One electron on the bare nuclei of C₃H₅ClO (SMILES C=C(Cl)OC)

The 10 nuclei of C₃H₅ClO are fixed by this idealized Z-matrix, in bohr and degrees:
C1
C2 C1 2.55
Cl3 C2 3.3 C1 118
O4 C2 2.6 C1 118 Cl3 180
C5 O4 2.7 C2 116 C1 −165
H6 C1 2.05 C2 120 Cl3 180
H7 C1 2.05 C2 122 Cl3 0
H8 C5 2.05 O4 108 C2 175
H9 C5 2.05 O4 111 C2 55
H10 C5 2.05 O4 111 C2 −65
One nonrelativistic electron in ℝ³ has H = −½Δ − Σ Zᵢ/rᵢ in atomic units. We enclose the deepest levels of this ion, C₃H₅ClO⁴⁷⁺.

Bounds are rounded outwards (lower ones down, upper ones up). Percentages come from the printed numbers.

Near a nucleus Z, the other 9 attract by Φ + U₁ + U₂ + …, where the multipole Uₗ has the angular mean square (Mₗrˡ)²/(2l+1), so M₁ is the field. Its 1s level should be near e = −Z²/2 − Φ. Distances are shown rounded, but all sums use them unrounded.
Cl3: Φ = 6/5.03 + 6/3.3 + 8/5.22 + 6/5.68 + 1/6.95 + 1/5.32 + 1/7.72 + 1/5.54 + 1/5.38 ≈ 6.429, so e ≈ −150.929. The fields, 0.55 from C2, 0.29 from O4, 0.24 from C1, 0.19 from C5 and 5 more, combine to M₁ = 1.24; M₂ = 0.251 and M₃ = 0.059.

Cutting space into disjoint balls and their exterior, with Neumann conditions, lowers every level. For a nucleus alone in a ball of radius d, the slopes of hydrogen's regular s and p solutions at Zd give floors, in units of Z²: Cl (d = 0.9) has its first two levels above −0.501×289 and −0.126×289; O (d = 0.6) has no level under −0.509×64; C (d = 0.7) has no level under −0.522×36; H (d = 0.6) has no level under −2.557. In O4's ball the others attract by at most Σ Z/(distance − 0.6) ≈ 6/3.81 + 6/2 + 17/4.62 + 6/2.1 + 1/4.22 + 1/5.71 + 1/3.26 + 2×1/3.33, which rounds up to 12.5. The exterior's potential is harmonic, so it is lowest on some ball's surface. For each ball, here are that attraction, the floors under its first two levels, and the floor under the potential on its surface.
ball | others | first | second | surface
C1 | 12.3 | −31.1 | – | −20.9
C2 | 16.9 | −35.7 | – | −25.5
Cl3 | 8.1 | −152.9 | −44.6 | −27.0
O4 | 12.5 | −45.1 | – | −25.9
C5 | 12.5 | −31.3 | – | −21.1
H9 (the worst H) | 13.3 | −15.9 | – | −15.0
So at most one level lies under ρ = −45.1, set by O4's first level, and the ground energy is at least −152.9, against −1152 for the united atom. The balls tried give no ρ a full hartree above the 1s levels of C and O, so those aren't enclosed.

With that count, Temple's lower bound lies about σ²/(−45.1 − e) under the energy of a trial function with variance σ². A plain 1s has σ² ≈ M₁²/Z² + 9M₂²/2Z⁴ + 45M₃²/Z⁶. The factor 1 + Σ Uₗ(1/(lZ²) + r/((l+1)Z)), over l ≤ L, cancels those multipoles and gains about 9M₁²/4Z⁴ + 15M₂²/2Z⁶ + 525M₃²/8Z⁸.
Cl3: σ² ≈ 1.24²/289 + 0.251²/18560 + 0.059²/536390 ≈ 0.0053, and with every remainder bounded it is at most 0.0054, costing 0.0054/106 = 5.1×10⁻⁵. Polarizing gains 4.1×10⁻⁵ + 2.0×10⁻⁸ + 3.3×10⁻¹¹, and leaves σ² ≤ 3.7×10⁻⁶, 2.0×10⁻⁸, 1.3×10⁻⁸ for L = 1, 2, 3.

Temple's and Ritz's bounds take 90 ms of interval arithmetic. The table has the level's enclosure without polarization, its widths before rounding as L grows, and the best enclosure.
level | near | L=0 | widths at L=1, 2, 3 | best | width/Φ
1 | Cl3 | [−150.928596, −150.928544] | 3×10⁻⁸, 2×10⁻¹⁰, 1×10⁻¹⁰ | [−150.928586324, −150.928586323] | 2×10⁻⁸%

To more digits Cl3's e is in [−150.9285448, −150.9285447], so level 1 lies between 4.15×10⁻⁵ and 4.17×10⁻⁵ below it. The balls' −152.9 was 1.3% too low.